Certifying the spin gap of 1-phenylnaphthalene in the Hubbard model

The molecule is C₁₆H₁₂, with the SMILES c1ccc(-c2cccc3ccccc23)cc1. Its 16 carbons, numbered in that order, have one π orbital each, and the 18 bonds are 1–2–…–14, 15–16, 1–16, 4–15, 5–14 and 9–14. The Hamiltonian is H = −t Σ hᵢⱼ + U Σ nᵢ↑nᵢ↓, where hᵢⱼ = Σσ (c†ᵢσ cⱼσ + h.c.) hops along a bond. Here t = 1 and U = 2, so energies are in units of t.

For 16 π electrons in this finite lattice model, E(M) is the lowest energy with Sᶻ = M, that is, with total spin at least M. Is the ground state a singlet, and by what margin?

Bounds are rounded outwards (lower ones down, upper ones up). Gaps and percentages come from the rounded numbers.

The Hückel levels are ±2.413, ±2.055, ±1.637, ±1.414, ±1 (three times) and ±0.522, so 16 free electrons close a shell below a gap of 1.044. Atoms 1, 3, 5, 7, 9, 11, 13 and 15 form one sublattice, against eight in the other, so Lieb's theorem gives S = 0, but not the size of the gap.

Free electrons have −22.08 at M = 0 and −21.04 at M = 1. With the interaction, matrix-product states of bond dimension 200 give E(0) ≤ −15.126 and E(1) ≤ −14.313.

The trial states suggest Δ = E(1) − E(0) ≈ 0.813, but a positive lower bound on Δ needs a lower bound on E(1) above −15.126. We minimize ⟨H⟩ over moments for which ⟨A†B⟩ is a positive semidefinite matrix, and verify the dual solution in interval arithmetic. The sector enters as ⟨A†Z⟩ = 0 for Z = Σnᵢ − 16 and, for M = 1, the total Sᶻ − 1. Moments are averaged over particle–hole conjugation and the symmetry (2↔16, 3↔15). Rung 0 draws A and B from 1, cᵢσ, nᵢ, nᵢ↑nᵢ↓, cᵢ↑cᵢ↓ and the spins Sᵢ, and each later rung adds a family, all together with adjoints, spin-rotated images and i ↔ j.

rung | added | moments | seconds | E(0) ≥ | E(1) ≥ | Δ ≥ | Δ ≤
0 | – | 440 and 778 | 0.5 | −22.085 | −21.040 | −5.914 | 7.772
1 | nᵢ↓cᵢ↑ on the 16 atoms | 576 and 1058 | 1.0 | −15.738 | −15.182 | −0.056 | 1.425
2 | Sᶻᵢcⱼ↑ + S⁻ᵢcⱼ↓ on the 18 bonds | 1148 and 2264 | 7.0 | −15.407 | −14.731 | 0.395 | 1.094
3 | c†ᵢσ cⱼσ′ and cᵢσ cⱼσ′ on the 18 bonds | 1916 and 3987 | 33 | −15.396 | −14.708 | 0.418 | 1.083

Rung 2 is the first to prove Δ > 0, and the last bracket is 82% as wide as the expected gap. So the ground state is a singlet, and these bounds put every other spin at least 0.418 higher. The differences of each rung's two lower bounds, 0.556, 0.676 and 0.688 from rung 1 on, are only estimates. At rung 1, a rotation-invariant mixture with only ⟨S²⟩ ≥ 2 has 576 moments and gives E(1) ≥ −15.738, a loss of 0.556.

Some uncertified moments at rung 3, beside the symmetry-averaged trial states', are:

moment | M = 0, optimum | M = 0, trial | M = 1, optimum | M = 1, trial
⟨Sᶻ₁⟩ | 0.000 | 0.000 | 0.081 | 0.083
⟨Sᶻ₂⟩ | 0.000 | 0.000 | 0.006 | −0.021
⟨Sᶻ₃⟩ | 0.000 | 0.000 | 0.066 | 0.071
⟨Sᶻ₄⟩ | 0.000 | 0.000 | 0.032 | 0.005
⟨Sᶻ₅⟩ | 0.000 | 0.000 | 0.120 | 0.164
⟨Sᶻ₆⟩ | 0.000 | 0.000 | 0.099 | 0.105
⟨Sᶻ₇⟩ | 0.000 | 0.000 | 0.030 | 0.020
⟨Sᶻ₈⟩ | 0.000 | 0.000 | 0.170 | 0.220
⟨h₁₂⟩ | 1.238 | 1.250 | 1.170 | 1.194
⟨h₂₃⟩ | 1.279 | 1.282 | 1.293 | 1.320
⟨h₃₄⟩ | 1.150 | 1.176 | 1.020 | 1.038
⟨h₄₅⟩ | 0.785 | 0.731 | 0.966 | 0.979
⟨h₅₆⟩ | 1.227 | 1.279 | 0.910 | 0.799
⟨h₅,₁₄⟩ | 0.979 | 0.983 | 0.912 | 0.890
⟨h₆₇⟩ | 1.187 | 1.164 | 1.320 | 1.415
⟨h₇₈⟩ | 1.317 | 1.358 | 1.079 | 0.987

For other values of U the first rungs give these lower bounds on Δ.

U | E(0) ≤ | E(1) ≤ | difference | rung 1 | rung 2
1 | −18.341 | −17.401 | 0.940 | 0.612 | 0.776
4 | −10.339 | −9.825 | 0.514 | −1.101 | −0.334
8 | −5.793 | −5.572 | 0.221 | −1.463 | −0.689
16 | −3.002 | −2.895 | 0.107 | −0.964 | −0.469